Free energy of the spin-½ Heisenberg model on the king's-move lattice with two types of bond at T = 4

The infinite king's-move lattice has a site at each integer (x,y). Sites that differ by (1,0), (0,1) or (1,−1) share a bond of type 1, and those that differ by (1,1) share a bond of type 2. Each site has Pauli matrices σ = (X, Y, Z), and H is the sum of σᵢ·σⱼ over bonds of type 1 and −(1/2) σᵢ·σⱼ over bonds of type 2. Bound f = −T ln tr e^(−H/T) per site.

Bounds are rounded outwards (lower ones down, upper ones up). Gaps and their scale Δ come from the printed numbers, and Δ is rounded up.

Cover the lattice with copies of a tile of N sites. The product of their Gibbs states gives Nf ≤ −T ln tr e^(−H_tile/T) + ⟨cut bonds⟩ (Gibbs–Bogoliubov). For a lower bound, put bonds related by H's symmetries in one class, and divide each coupling in the tile by the share of its class that the tiles keep. H is then the mean of that tiling's symmetric images, and as f is concave in H, Nf is at least the scaled tile's free energy.

The tile 1 = (0,0), 2 = (0,1), repeated by (1,0) and (0,2), has these levels.
total spin 0: −3
total spin 1: 1
The trace is e^(3/4) + 3e^(−1/4) ≈ 4.4534, and the cut bonds average zero, so f ≤ −2.9873. It lacks a class of bond, and so gives no lower bound.

The tile 1 = (0,−1), 2 = (−1,0), 3 = (0,0), repeated by (3,0) and (1,1), has these levels.
total spin 1/2: −3 (×2)
total spin 3/2: 3
The trace is 4e^(3/4) + 4e^(−3/4) ≈ 10.3575, so f ≤ −3.1169.

The tile 1 = (0,−1), 2 = (1,−1), 3 = (0,0), 4 = (1,0), repeated by (2,0) and (0,2), has these levels.
total spin 0: −15/2, −3/2
total spin 1: −7/2 (×2), 5/2
total spin 2: 9/2
The trace is e^(15/8) + 6e^(7/8) + e^(3/8) + 3e^(−5/8) + 5e^(−9/8) ≈ 25.60, so f ≤ −3.2425. Scaling 1–2, 1–3, 2–4, 3–4 by 2 and 2–3, 1–4 by 4 makes the trace 4e^(7/2) + 4e^(3/2) + 8e^(−5/2) ≈ 151.045, so f ≥ −5.0176.

The tile 1 = (0,−1), 2 = (1,−1), 3 = (−1,0), 4 = (0,0), 5 = (1,0), repeated by (5,0) and (2,1), has these levels.
total spin 1/2: (−13 − 2√3)/2, (−5 − 2√19)/2, (−13 + 2√3)/2, −3/2, (−5 + 2√19)/2
total spin 3/2: −7/2, (−1 − 2√3)/2, (−1 + 2√3)/2, 9/2
total spin 5/2: 13/2
The trace is 2e^(2.06) + 2e^(1.71) + 2e^(1.19) + 4e^(7/8) + 4e^(0.56) + … ≈ 59.53, so f ≤ −3.2691. Scaling 1–2, 1–4, 3–4, 2–5, 4–5 by 2, 1–3, 2–4 by 5/2 and 1–5 by 5 makes the trace 2e^(4.635) + 2e^(4.04) + 2e^(2.76) + 4e^(2.24) + 4e^(1.45) + … ≈ 411.7, so f ≥ −4.8163.

The tile 1 = (0,−1), 2 = (−1,0), 3 = (0,0), 4 = (1,0), 5 = (−1,1), 6 = (0,1), repeated by (3,0) and (1,2), has these levels.
total spin 0: −5 − √41, −4 − 2√2, −6, −4 + 2√2, −5 + √41
total spin 1: −7 − √5, −1 − √41, −3 − √5, −7 + √5, −2√2, −2, −3 + √5, 2√2, −1 + √41
total spin 2: −4, 1 − √5, 5 − √5, 1 + √5, 5 + √5
total spin 3: 8
The trace is e^(2.85) + 3e^(2.31) + 3e^(1.85) + e^(1.71) + e^(3/2) + … ≈ 143.43, so f ≤ −3.3105. Scaling 1–2, 1–3, 2–3, 3–4, 2–5, 3–5, 3–6, 4–6, 5–6 by 2 and 1–4, 2–6 by 3 makes the trace e^(5.91) + 3e^(4.87) + 3e^(3.91) + e^(3.17) + e^(3.16) + … ≈ 1115.3, so f ≥ −4.6780.

These are the bounds from the tiles found to keep the most squared coupling, with times that leave out that search.
N | bonds kept | f ≥ | f ≤ | time
2 | 1 of 8 | – | −2.9873 | <0.01 s
3 | 3 of 12 | – | −3.1169 | <0.01 s
4 | 6 of 16 | −5.0176 | −3.2425 | 0.01 s
5 | 8 of 20 | −4.8163 | −3.2691 | 0.02 s
6 | 11 of 24 | −4.6780 | −3.3105 | 0.03 s
7 | 14 of 28 | −4.5401 | −3.3671 | 0.02 s
8 | 17 of 32 | −4.4314 | −3.3890 | 0.05 s
9 | 20 of 36 | −4.3971 | −3.4027 | 0.09 s
10 | 23 of 40 | −4.3278 | −3.4298 | 0.2 s
11 | 26 of 44 | −4.2909 | −3.4402 | 0.6 s
12 | 29 of 48 | −4.2618 | −3.4556 | 2 s

Now order the sites by y, then x. Give each a shield, a few earlier sites, and let h be its bonds to earlier sites. By strong subadditivity, f is at least the mean over sites of ⟨h⟩ − T[S(site and shield) − S(shield)]. Each term alone is at least −T ln λmax(R), where R is e^(−h/T) traced over the site.
(0,0) has the earlier neighbours (−1,0), (1,−1), (0,−1), (−1,−1), and R has eigenvalues 2.205 (×6), 2.476 (×2), 3.034 (×5), 3.652 (×3). Its shield then grows by (2,−1), (−2,0).
So −4 ln(3.652) gives f ≥ −5.19. The Markov entropy decomposition instead minimizes that mean over density matrices that agree wherever their images under H's symmetries overlap, with shields grown to k sites. Its gap to the best tiling's f ≤ −3.4556 is given relative to Δ = 1.07, the most that the best lower bound lets f lie below −T ln 2.
k | unknown averages | f ≥ | gap/Δ | time
4 | 24 | −4.0011 | 51% | 0.2 s
5 | 93 | −3.8953 | 41% | 0.6 s
6 | 296 | −3.8345 | 35% | 4 s

These are some uncertified averages in the density matrices that attain those bounds, with a dash where none of them holds the sites.
average | k = 4 | k = 5 | k = 6
⟨XX⟩ on (0,0), (1,0) | −0.202 | −0.191 | −0.190
⟨XX⟩ on (0,0), (1,−1) | −0.207 | −0.189 | −0.169
⟨XX⟩ on (0,0), (1,1) | 0.184 | 0.182 | 0.161
⟨ZZ⟩ on (0,0), (2,−1) | 0.331 | 0.166 | 0.111
⟨ZZ⟩ on (−1,0), (2,−1) | – | −0.186 | −0.070
⟨ZZ⟩ on (1,−1), (−1,−1) | −0.268 | −0.224 | −0.029
⟨ZZ⟩ on (−1,−1), (2,−1) | – | 0.320 | 0.246

For comparison, the high-temperature series −T ln 2 − (39/8)T⁻¹ + (1/8)T⁻² + (1349/64)T⁻³ is no bound. It is set beside the bounds on f here.
T | k = 5 ≥ | tiles ≤ | series
16 | −11.408 | −11.285 | −11.389
8 | −6.163 | −5.922 | −6.111
4 | −3.896 | −3.455 | −3.654
2 | −3.143 | −2.469 | −1.158
1 | −3.033 | −2.163 | 15.635